Raising a lower bound with T1 and T2 operators, a few at a time: one C=S bond of thiirene with its C1–C2 bond stretched to 2.10 Å

Thiirene (C₂H₂S, SMILES C1=CS1, with its heavy atoms numbered from the left), with its C1–C2 bond stretched from 1.28 to 2.10 Å. Bond lengths in Å: C2–S 1.61. We keep 4 electrons in 4 localized RHF/cc-pVDZ orbitals, and freeze the other 26. Filled in the mean field: 1 = σ(C2–S), 2 = π(C2–S). Empty: 3 = π*(C2–S), 4 = σ*(C2–S).

Let a_p and b_p remove an up and a down electron from orbital p, and E_pq = a_p†a_q + b_p†b_q. Then H = Σ h_pq E_pq + ½ Σ (pq|rs) (E_pq E_rs − δ_qr E_ps) is defined by these rounded integrals, with h_pq = h_qp and (pq|rs) = (qp|rs) = (rs|pq). Any others are set to zero. That can drop small repulsion integrals, apart from their mean field, which we add to h. With that and the rounding, this H is only a model of the active space. Energies are in millihartree.
h11 = −2430, h22 = −1729, h33 = −1454, h44 = −1354, h12 = 2, h13 = −2, h14 = −12, h23 = −24, h34 = 8
(11|11) = 683, (11|22) = 449, (11|33) = 465, (11|44) = 560, (22|22) = 427, (22|33) = 375, (22|44) = 412, (33|33) = 507, (33|44) = 450, (44|44) = 520
(12|12) = 48, (13|13) = 23, (14|14) = 120, (23|23) = 90, (24|24) = 23, (34|34) = 30
(11|12) = −2, (11|13) = 2, (11|14) = 47, (11|23) = 36, (22|14) = −24, (22|23) = −34, (22|34) = −2, (33|12) = −3, (33|14) = 85, (33|23) = 84, (44|12) = −2, (44|13) = 2, (44|14) = 47, (44|23) = 28
(12|13) = 15, (12|24) = −13, (12|34) = 30, (13|23) = −2, (13|24) = 14, (13|34) = 19, (14|23) = 78, (14|34) = 2

E₀ is the lowest energy of this finite-basis H for N↑ = 2 up and N↓ = 2 down electrons. Write u_p = a_p†a_p and d_p = b_p†b_p for the occupations. ⟨H⟩ is linear in the moments, the expectation values of normal-ordered products, which make up the reduced density matrices (RDMs). As H is real, we can take the state to be real, so that a product and its adjoint have the same moment. We also average every state over exchanging up and down, so that ⟨d1⟩ = ⟨u1⟩ and so on. Minimizing ⟨H⟩ over all values of the moments that meet a chosen set of necessary conditions is a semidefinite program, and gives a lower bound (the variational 2-RDM method, or bootstrap).

The N-representability conditions that we impose are:
- Sum rules: ⟨(N↑ − 2)X⟩ = ⟨(N↓ − 2)X⟩ = 0, where X is 1, a_p†a_q or b_p†b_q.
- The square O†O has ⟨O†O⟩ ≥ 0 for every real combination O of the operators in a chosen basis, so that their moment matrix ⟨A†B⟩ is positive semidefinite. It has a block for each way of changing N↑ and N↓, up to exchanging them: a†a (with b†b and 1), a†b, aa, ba, a†a†, a†b†, a and a†. Complete blocks give the P (pair), Q (hole pair) and G (particle–hole) conditions.

For a cubic operator O, the three-body terms cancel in the anticommutator {O†, O} = O†O + OO†, which we take as its square. So ⟨{O†, O}⟩ ≥ 0 is one more condition on the same moments (Erdahl). Cubic operators in the basis get blocks of their own, with entries ⟨{A†, B}⟩. The blocks are a†aa (with b†ba) and b†aa, which if complete give the T2 condition, and aaa and baa, which give T1.

This H is small enough to diagonalize, so we do that first. To make a trial state, we take the main kets of the exact lowest state, and optimize and round their amplitudes. This trial state, which we don't normalize, gives an upper bound. In its kets, pq creates the singlet pair a_p†b_q† + a_q†b_p†, and pp creates a_p†b_p†.
ψ = 1000|11 22⟩ − 128|11 33⟩ + 61|11 23⟩ − 57|22 44⟩ − 38|14 23⟩ − 18|11 44⟩ + 18|12 34⟩ + 14|14 33⟩ − 13|22 33⟩ + 11|33 44⟩ − 8|14 22⟩ − 3|12 33⟩
Its energy is U ≈ −5541.340, and its correlation energy, counted from its first ket, is 33. The orbitals hold 1.98, 1.95, 0.05 and 0.02 electrons. By the gap we mean U minus the lower bound, and by a gain or loss a rise or fall of the lower bound. We also use E₀ to judge our progress and decide when to stop.

We start with every linear and quadratic operator in the basis. The bound is then −5542.173.

At each step we look for single operators or small groups that would rule out the current minimizer, and shortlist them, mainly by cheap estimates that use ψ. We try each candidate by solving again, and keep the one that raises the bound most per operator. Those that we show or work through are picked afterwards: the winner, and a sample that favours large gains and violations. Choices are made before rounding, and ties or very near ties are broken arbitrarily. Gains, losses and computed bounds follow from the rounded gaps, so a very small gain or loss shows as zero. Moments, matrix entries, weights and other diagnostics are each rounded from unrounded values, so they can disagree in the last digits, or show as zero when small. Numbers are computed in floating point unless they are called proved. Proved bounds are rounded outwards, and the windows between them come from the printed numbers, as do percentages. By the minimizer we mean the optimal moments, taken near their analytic centre if they aren't unique.

The dual solution is a certificate: it writes ⟨H⟩ as the bound plus nonnegative terms, such as weighted squares. A term's slack is its value in ψ, so the slacks add up to the gap and show where the bound, or ψ, falls short. In a tight certificate, an operator's square can therefore have a large weight only if the operator nearly annihilates ψ. A certificate's split into squares isn't unique, so squares that we quote in different places can come from different splits. If a square averages to −v at the minimizer, forcing it up to zero should raise the bound by about kv²/2, where k is its stiffness. A new operator often gains more than that, since it allows other squares too. One extra solve gives the stiffness of every square: 1/k = gᵀ(∇²Φ)⁻¹g, where g is the gradient of that average with respect to the independent moments, and Φ = −μ Σ log det is the interior-point solver's barrier, summed over the blocks and scalar inequalities, at the central path's point with μ = gap/200.

Step 1. The gap is 0.833. We try 22 candidates, and show 6.
Slack in each block or other part of the certificate, leaving out any that rounds to zero: a†a 0.63, a†b 0.10, aa 0.01, ba 0.03, a†b† 0.06.
add | lowest eigenvector of the enlarged matrix | eigenvalue −v | eigenvector's square in ψ | k | kv²/2 | gain
a3†a4a1, b1†b2a1, b3†b4a1 | 0.9 a3†a4a1 − 0.3 b3†b4a1 + 0.2 b1†b2a1 | −0.0012 | 0.00021 | 150000 | 0.11 | 0.067
b1†a3a1, b2†a3a2 | 0.9 b2†a3a2 + 0.3 b1†a3a1 | −0.00084 | 0.000029 | 180000 | 0.064 | 0.043
b1†a4a1, b1†a3a2, b2†a2a1, b2†a4a2, b3†a4a2 | 0.6 b1†a3a2 − 0.5 b2†a4a2 − 0.4 b1†a4a1 − 0.3 b3†a4a2 + … | −0.0014 | 0.00012 | 230000 | 0.23 | 0.274
b3†a4a1 | b3†a4a1 | −0.00017 | 0.00048 | 290000 | 0.004 | 0.008
b2a4a1, b1a4a2 | 0.9 b2a4a1 − 0.3 b1a4a2 | −0.00084 | 0.000029 | 180000 | 0.064 | 0.043
b3a3a2 | b3a3a2 | −0.00017 | 0.00048 | 290000 | 0.004 | 0.008
We keep b1†a4a1, b1†a3a2, b2†a2a1, b2†a4a2 and b3†a4a2. Since b3†a4a2 takes an electron from the nearly empty σ*(C2–S), and its adjoint takes an electron from the nearly empty π*(C2–S), both nearly annihilate ψ, and its square averages to only 0.019 there. The new certificate has b3†a4a2 in the square of b1†a3a2 − 0.46 b2†a4a2 − 0.28 b3†a4a2 + 0.25 b2†a2a1 + …, with weight 303, and its cross terms with b3†a4a2 supply −78 of the coefficient −136 of ⟨d2a2†a3⟩ in ⟨H⟩.

Step 2. The gap is 0.559. We try 23 candidates, and show 7.
Terms with most slack, taking at most one from each block: the square of a1†a4 + b1†b4 + 0.62 a2†a3 + 0.62 b2†b3 + … with weight 263 has 0.25.
The minimizer has ⟨u3⟩ = 0.0258 (0.0248 in ψ) and ⟨u4⟩ = 0.0089 (0.0085 in ψ). For A = b1a4a3 and B = b4a3a1,
⟨{A†, A}⟩ = 1 − ⟨u1⟩ − ⟨u3⟩ − ⟨u4⟩ + ⟨u1d3⟩ + ⟨u1d4⟩ + ⟨u3u4⟩ = 0.00277
⟨{A†, B}⟩ = −⟨a1†b4†b1a4⟩ = −0.00457, ⟨{B†, B}⟩ = 1 − ⟨u1⟩ − ⟨u3⟩ − ⟨u4⟩ + ⟨u1u3⟩ + ⟨u1d4⟩ + ⟨u3d4⟩ = 0.0066
So O = A + 0.7B has ⟨{O†, O}⟩ = −0.00039, against 0.000025 in ψ.
Adding b4a3a1 and b1a4a3 would give the enlarged matrix the lowest eigenvalue −0.00026, whose eigenvector's square has stiffness 480000, which suggests a gain of 0.016. They gain 0.022, though neither helps alone.
Other candidates:
add | eigenvector | −v | in ψ | k | kv²/2 | gain
b2†a3a1 | 0.7 b2†a2a1 + 0.5 b2†a3a1 − 0.5 b1†a4a1 + 0.2 b2†a4a2 + … | −0.00076 | 0.00021 | 150000 | 0.043 | 0.048
b3†a2a1 | 0.8 b2†a2a1 − 0.4 b3†a4a2 − 0.3 b1†a4a1 + 0.05 b3†a2a1 + … | −0.00057 | 0.00010 | 270000 | 0.044 | 0.055
b3†a3a1 | 0.8 b1†a3a2 + 0.6 b1†a4a1 − 0.3 b3†a3a1 − 0.2 b3†a4a2 + … | −0.000025 | 0.000015 | 3100000 | 0.001 | 0.004
b4†a4a1 | 0.9 b4†a4a1 − 0.3 b3†a4a2 + 0.3 b1†a3a2 − 0.3 b2†a4a2 + … | −0.00027 | 0.000029 | 200000 | 0.007 | 0.013
b4a2a1, b2a4a1 | 0.9 b2a4a1 + 0.5 b4a2a1 | −0.00026 | 0.000064 | 210000 | 0.007 | 0.007
b2a3a1, b2a4a2, b2a4a3 | 0.7 b2a4a3 − 0.6 b2a4a2 − 0.4 b2a3a1 | −0.00049 | 0.00043 | 120000 | 0.014 | 0.013
We keep b3†a2a1, which takes two electrons from σ(C2–S) and π(C2–S) and puts one into π*(C2–S). To see why b2†a2a1 and b3†a2a1 go together, note that b2†a2a1|11 23⟩ = −b3†a2a1|11 22⟩. These kets have amplitudes 61 and 1000 in ψ, so they cancel in b2†a2a1 + 0.061 b3†a2a1. Its square averages to 0.0027 in ψ, against 0.0064 for b2†a2a1 alone. The new certificate has b3†a2a1 in the square of b2†a2a1 − 0.56 b1†a4a1 + 0.55 b1†a3a2 + 0.06 b3†a2a1 + …, with weight 93.

Step 3. The gap is 0.504. We try 24 candidates, and show 8.
(a) The minimizer has ⟨d2a2†a3⟩ = 0.0613 (0.0595 in ψ; coefficient −136 in ⟨H⟩, counting every term with this moment) and ⟨u3d3⟩ = 0.0172 (0.0165 in ψ). For A = b3†a4a3, B = b2†a3a1, C = b2†a2a1 and D = b2†a4a3,
⟨{A†, A}⟩ = ⟨u3⟩ + ⟨u3u4⟩ − ⟨u3d3⟩ − ⟨u3d4⟩ = 0.00639
⟨{A†, B}⟩ = ⟨a1†b3†b2a4⟩ = 0.00655, ⟨{B†, B}⟩ = ⟨u2⟩ + ⟨u1u3⟩ − ⟨u1d2⟩ − ⟨u2d3⟩ = 0.01969
⟨{A†, C}⟩ = 0, ⟨{B†, C}⟩ = ⟨u1a2†a3⟩ − ⟨d2a2†a3⟩ = −0.00903, ⟨{C†, C}⟩ = ⟨u2⟩ + ⟨u1u2⟩ − ⟨u1d2⟩ − ⟨u2d2⟩ = 0.0064
⟨{A†, D}⟩ = ⟨a2†a3⟩ − ⟨d3a2†a3⟩ − ⟨d4a2†a3⟩ = 0.0615, ⟨{B†, D}⟩ = −⟨u3a1†a4⟩ + ⟨d2a1†a4⟩ = −0.0059, ⟨{C†, D}⟩ = ⟨a1†a2†a4a3⟩ = 0.0370, ⟨{D†, D}⟩ = ⟨u2⟩ − ⟨u2d3⟩ − ⟨u2d4⟩ + ⟨u3u4⟩ = 0.96
So O = A − 0.6B − 0.5C − 0.05D has ⟨{O†, O}⟩ = −0.00045, against 0.00022 in ψ.
Adding b2†a3a1, b2†a4a3 and b3†a4a3 would give eigenvalue −0.00069 and stiffness 380000, so we expect 0.090. They gain 0.176, and separately they gain 0.006, 0.057 and 0.034.
(b) The minimizer has ⟨u4d4⟩ = 0.0039 (0.0036 in ψ). For A = b4†a4a1 and B = b3†a4a2,
⟨{A†, A}⟩ = ⟨u4⟩ + ⟨u1u4⟩ − ⟨u1d4⟩ − ⟨u4d4⟩ = 0.000568
⟨{A†, B}⟩ = −⟨a1†b3†b4a2⟩ = 0.00348, ⟨{B†, B}⟩ = ⟨u3⟩ + ⟨u2u4⟩ − ⟨u2d3⟩ − ⟨u3d4⟩ = 0.0198
So O = A − 0.18B has ⟨{O†, O}⟩ = −0.000043, against 0.000091 in ψ.
Adding b4†a4a1 would give eigenvalue −0.00032 and stiffness 290000, so we expect 0.015. It gains 0.019.
(c) The minimizer has ⟨u3⟩ = 0.0255 (0.0248 in ψ) and ⟨u4⟩ = 0.0090 (0.0085 in ψ). For A = b1a4a3 and B = b4a3a1,
⟨{A†, A}⟩ = 1 − ⟨u1⟩ − ⟨u3⟩ − ⟨u4⟩ + ⟨u1d3⟩ + ⟨u1d4⟩ + ⟨u3u4⟩ = 0.00301
⟨{A†, B}⟩ = −⟨a1†b4†b1a4⟩ = −0.00458, ⟨{B†, B}⟩ = 1 − ⟨u1⟩ − ⟨u3⟩ − ⟨u4⟩ + ⟨u1u3⟩ + ⟨u1d4⟩ + ⟨u3d4⟩ = 0.00640
So O = A + 0.7B has ⟨{O†, O}⟩ = −0.00027, against 0.000025 in ψ.
Adding b4a3a1 and b1a4a3 would give eigenvalue −0.00018 and stiffness 710000, so we expect 0.012. They gain 0.010, though neither helps alone.
Gains from other candidates: b2†a4a3 → 0.057; b2†a4a3 and b4†a3a2 → 0.097; b3†a3a1 → 0.011; b3†a4a3 → 0.034; b4†a3a2 → 0.021.
We keep b2†a3a1, b2†a4a3 and b3†a4a3. Note that (b3†a4a3)†|11 23⟩ = (b2†a4a3)†|11 22⟩. These kets have amplitudes 61 and 1000 in ψ, so they cancel in the adjoint of b3†a4a3 − 0.061 b2†a4a3. Its square averages to 0.0027 in ψ, against 0.0064 for b3†a4a3 alone. The new certificate has b2†a4a3 in the square of b3†a4a3 − 0.87 b1†a4a1 − 0.78 b2†a3a1 − 0.1 b2†a4a3 + …, with weight 171, and its cross terms with b2†a4a3 supply −32 of the coefficient −96 of ⟨a2†a3⟩ in ⟨H⟩.

Step 4. The gap is 0.328. We try 23 candidates, and show 8.
Slack by part: a†a 0.251, a†b 0.006, ba 0.010, a†b† 0.047, b†aa 0.014.
Terms with most slack: the square of a1†a4 + b1†b4 + 0.31 a2†a3 + 0.31 b2†b3 + … with weight 440 has 0.20.
(a) The minimizer has ⟨a2†b3†b4a4⟩ = −0.0004 (−0.0011 in ψ; coefficient 0 in ⟨H⟩). For A = b4†a3a2, B = b3†a4a3, C = b2†a3a1 and D = b2†a4a3,
⟨{A†, A}⟩ = ⟨u4⟩ + ⟨u2u3⟩ − ⟨u2d4⟩ − ⟨u3d4⟩ = 0.00050
⟨{A†, B}⟩ = ⟨a2†b3†b4a4⟩ = −0.00043, ⟨{B†, B}⟩ = ⟨u3⟩ + ⟨u3u4⟩ − ⟨u3d3⟩ − ⟨u3d4⟩ = 0.00643
⟨{A†, C}⟩ = −⟨a1†b4†b2a2⟩ = 0.00058, ⟨{B†, C}⟩ = ⟨a1†b3†b2a4⟩ = 0.00640, ⟨{C†, C}⟩ = ⟨u2⟩ + ⟨u1u3⟩ − ⟨u1d2⟩ − ⟨u2d3⟩ = 0.0195
⟨{A†, D}⟩ = ⟨a2†b2†b4a4⟩ = −0.0178, ⟨{B†, D}⟩ = ⟨a2†a3⟩ − ⟨d3a2†a3⟩ − ⟨d4a2†a3⟩ = 0.0603, ⟨{C†, D}⟩ = −⟨u3a1†a4⟩ + ⟨d2a1†a4⟩ = −0.0058, ⟨{D†, D}⟩ = ⟨u2⟩ − ⟨u2d3⟩ − ⟨u2d4⟩ + ⟨u3u4⟩ = 0.963
So O = A − 0.8B + 0.3C + 0.07D has ⟨{O†, O}⟩ = −0.00044, against 0.00050 in ψ.
Adding b4†a3a2 would give eigenvalue −0.00048 and stiffness 160000, so we expect 0.018. It gains 0.019.
(b) The minimizer has ⟨u1d4⟩ = 0.00519 (0.00497 in ψ) and ⟨u4d4⟩ = 0.00377 (0.00356 in ψ). For A = b4†a4a1, B = b2†a2a1 and C = b3†a2a1,
⟨{A†, A}⟩ = ⟨u4⟩ + ⟨u1u4⟩ − ⟨u1d4⟩ − ⟨u4d4⟩ = 0.00059
⟨{A†, B}⟩ = −⟨a2†b4†b2a4⟩ = 0.00146, ⟨{B†, B}⟩ = ⟨u2⟩ + ⟨u1u2⟩ − ⟨u1d2⟩ − ⟨u2d2⟩ = 0.00642
⟨{A†, C}⟩ = −⟨a2†b4†b3a4⟩ = −0.0004, ⟨{B†, C}⟩ = ⟨a2†a3⟩ − ⟨d1a2†a3⟩ − ⟨d2a2†a3⟩ = −0.0603, ⟨{C†, C}⟩ = ⟨u3⟩ + ⟨u1u2⟩ − ⟨u1d3⟩ − ⟨u2d3⟩ = 0.96
So O = A − 0.5B − 0.03C has ⟨{O†, O}⟩ = −0.00019, against 0.000001 in ψ.
Adding b4†a4a1 would give eigenvalue −0.00017 and stiffness 880000, so we expect 0.013. It gains 0.013.
Gains from other candidates: b3†a3a1 → 0.004; b3†a3a2 → 0.002; b4†a2a1 → 0.004; b4†a4a2 → 0.003; b4a3a1, b3a4a1 and b2a3a2 → 0.010; b4a3a1 and b1a4a3 → 0.005.
We keep b4†a3a2, which takes two electrons from π(C2–S) and π*(C2–S) and puts one into σ*(C2–S). Since b4†a3a2 takes an electron from the nearly empty π*(C2–S), and its adjoint takes an electron from the nearly empty σ*(C2–S), both nearly annihilate ψ, and its square averages to only 0.0005 there. The new certificate has b4†a3a2 in the square of b3†a4a3 − 0.93 b2†a3a1 − 0.45 b2†a2a1 − 0.28 b4†a3a2 − 0.23 b1†a3a2 + …, with weight 170, and its cross terms with b4†a3a2 supply −22 of the coefficient −96 of ⟨d2a1†a4⟩ in ⟨H⟩.

Step 5. The gap is 0.309. We try 23 candidates, and show 8.
The minimizer has ⟨a2†b4†b2a4⟩ = −0.00152 (−0.00132 in ψ; coefficient 46 in ⟨H⟩). For A = b2†a3a2, B = b4†a4a3 and C = b4†a3a1,
⟨{A†, A}⟩ = ⟨u2⟩ + ⟨u2u3⟩ − ⟨u2d2⟩ − ⟨u2d3⟩ = 0.00066
⟨{A†, B}⟩ = ⟨a2†b4†b2a4⟩ = −0.00152, ⟨{B†, B}⟩ = ⟨u4⟩ + ⟨u3u4⟩ − ⟨u3d4⟩ − ⟨u4d4⟩ = 0.00316
⟨{A†, C}⟩ = −⟨a1†b2†b4a2⟩ = −0.0010, ⟨{B†, C}⟩ = −⟨u3a1†a4⟩ + ⟨d4a1†a4⟩ = 0.0048, ⟨{C†, C}⟩ = ⟨u4⟩ + ⟨u1u3⟩ − ⟨u1d4⟩ − ⟨u3d4⟩ = 0.023
So O = A + 0.6B − 0.1C has ⟨{O†, O}⟩ = −0.00017, against 0.000052 in ψ.
Adding b2†a3a2, b4†a3a1 and b4†a4a3 would give eigenvalue −0.00018 and stiffness 470000, so we expect 0.008. They gain 0.017, and separately they gain 0.007, 0.001 and 0.006.
Other candidates:
add | eigenvector | −v | in ψ | k | kv²/2 | gain
b1†a4a3 | 0.9 b1†a3a2 − 0.3 b2†a2a1 + 0.2 b3†a4a2 + 0.004 b1†a4a3 + … | −0.000012 | 0.000011 | 13000000 | 0.001 | 0.002
b2†a3a2, b4†a4a3 | 0.8 b2†a3a2 + 0.4 b4†a4a3 − 0.4 b4†a3a2 − 0.2 b2†a4a2 + … | −0.00014 | 0.000042 | 310000 | 0.003 | 0.012
b3†a3a1 | 0.6 b3†a3a1 − 0.4 b1†a4a1 + 0.4 b3†a4a2 + 0.3 b3†a4a3 + … | −0.000054 | 0.000011 | 1600000 | 0.002 | 0.005
b3†a4a1 | 0.6 b2†a3a1 + 0.5 b1†a3a2 + 0.3 b4†a3a2 + 0.2 b3†a4a1 + … | −0.000012 | 0.000025 | 4500000 | <0.001 | 0.001
b4†a4a1 | 0.8 b4†a4a1 − 0.6 b2†a2a1 − 0.2 b3†a4a3 + 0.1 b2†a3a1 + … | −0.00021 | 0.000007 | 690000 | 0.015 | 0.015
b4†a4a3 | 0.5 b1†a4a1 − 0.5 b2†a3a1 − 0.4 b2†a4a2 − 0.1 b4†a4a3 + … | −0.000035 | 0.000029 | 4700000 | 0.003 | 0.006
b4a2a1, b2a4a1, b4a4a2 | 0.9 b2a4a1 + 0.5 b4a2a1 + 0.06 b4a4a2 | −0.00013 | 0.000019 | 950000 | 0.008 | 0.007
We keep b4†a4a1, which takes two electrons from σ(C2–S) and σ*(C2–S) and puts one into σ*(C2–S).

Step 6. The gap is 0.294. We try 27 candidates, and show 7.
Gains from some candidates: b1†a3a1 → 0.006; b1†a4a2 → 0.008; b2†a4a1 → 0.004; b2†a3a2 → 0.006; b2†a3a2 and b4†a4a3 → 0.008; b1a3a1, b4a3a1 and b3a4a1 → 0.002; b2a4a1, b2a3a2 and b4a3a2 → 0.000.
A larger group can help where its members can't. So when progress is slow, we may also add many of a block's operators at once, and repeatedly drop those that the certificate needs least. Of the groups along the way that are small enough for one step (never over 14) and keep over 15% of the gain that the pruning starts with, we take the one that gains most per operator. Blocks that are hardly violated or lack fewer than four operators are left out. A dash means that the operators added gain too little to be worth pruning, or that pruning left no such group. In block a†aa the pruning starts from only 64 of the missing operators.
block | lowest eigenvalue if complete | missing operators | gain from all | group left by pruning | its gain | per operator
a†aa | −0.00049 | 88 | 0.279 | – | – | –
b†aa | −0.00026 | 13 | 0.041 | b1†a3a1, b1†a4a2, b1†a4a3, b4†a2a1, b4†a3a1 | 0.031 | 0.0062
baa | −0.00026 | 24 | 0.041 | b1a2a1, b2a2a1, b3a2a1, b4a2a1, b1a3a1, b3a4a1, b1a3a2, b2a3a2, b1a4a2, b4a4a2, b1a4a3, b4a4a3 | 0.031 | 0.0026
We keep b1†a4a2, which takes two electrons from π(C2–S) and σ*(C2–S) and puts one into σ(C2–S).

Step 7. The gap is 0.286. We try 24 candidates, and show 6.
Gains from some candidates: b1†a2a1, b1†a3a1, b1†a4a3, b2†a4a1 and b4†a2a1 → 0.020; b2†a4a1 → 0.001; b3†a3a1 → 0.003; b4†a4a3 → 0.001; b2a4a1, b3a4a1, b2a3a2 and b1a4a3 → 0.001; b3a4a1, b1a4a2, b1a4a3 and b2a4a3 → 0.000.
We again add many operators at once and prune them. In block a†aa the pruning starts from only 64 of the missing operators.
block | lowest eigenvalue if complete | missing operators | gain from all | group left by pruning | its gain | per operator
a†aa | −0.00051 | 88 | 0.271 | – | – | –
b†aa | −0.00029 | 12 | 0.033 | b1†a3a1, b1†a4a3, b4†a2a1, b4†a3a1 | 0.023 | 0.0058
baa | −0.00029 | 24 | 0.033 | b1a2a1, b4a2a1, b1a3a1, b2a3a2, b1a4a2, b4a4a2, b3a4a3, b4a4a3 | 0.020 | 0.0025
We keep b1†a3a1, b1†a4a3, b4†a2a1 and b4†a3a1.

With 16 operators added, the bound is −5541.603 and the gap is 0.263. We stop here, after trying two more steps and undoing them, because they gain little per operator. The first one's best candidate, b2†a3a2, would gain only 0.003. Adding many operators at once and pruning them gives no better small group.

To judge what completing one block would gain, we can add up kv²/2 over the negative eigenvectors that it would have at the last minimizer:
block | lowest eigenvalue | Σ kv²/2 | gain
a†aa | −0.00029 | 0.14 | 0.248
b†aa | −0.000059 | 0.003 | 0.010
aaa | 0 | 0 | 0.000
baa | −0.000059 | 0.003 | 0.010
Completing every cubic block would leave a gap of 0.015.

Call an orbital full if it holds over 1.5 electrons in ψ, empty if under 0.5, and otherwise half-full. This is what the bound loses when a whole class of operators is taken out of the basis, leaving aside the constant and any linear operators:
takes electrons from | puts them into | operators | loss
empty, full | full | 6 | 0.276
empty, empty | full | 2 | 0.127
full, full | full | 1 | 0.030
full, full | empty | 2 | 0.046
empty, full | empty | 4 | 0.088
empty, empty | empty | 1 | 0.056

The sum-of-squares certificate for the conditions that we chose, rounded to rational numbers and verified in exact arithmetic, proves E₀ ≥ −5541.604. These are some of its main squares:
weight | operator | slack
471 | b1†a3a2 + 0.55 b3†a4a3 − 0.35 b4†a3a2 − 0.21 b2†a3a1 + … | 0.004
401 | b1†a4a1 − 0.5 b4†a4a1 − 0.3 b3†a4a3 − 0.23 b4†a3a2 + … | 0.001
367 | b1†a3a1 + 0.43 b1†a4a2 − 0.12 b4†a3a1 − 0.04 b4†a4a1 + … | 0.001
261 | b4†a4a1 + 0.51 b4†a3a2 − 0.29 b2†a4a2 − 0.19 b2†a3a1 + … | 0.001
118 | b4†a3a2 + 0.44 b3†a4a2 + 0.4 b3†a4a3 − 0.34 b2†a2a1 + … | 0.0002
63 | b3†a4a3 − 0.68 b2†a3a1 − 0.49 b2†a2a1 + 0.2 b3†a4a2 + … | 0.001

With the trial state, we have proved −5541.604 ≤ E₀ ≤ −5541.340, a window of 0.264, or 0.80% of ψ's correlation energy. Our earlier diagonalization gave E₀ ≈ −5541.350, so the lower bound is off by 0.254 and the upper by 0.010.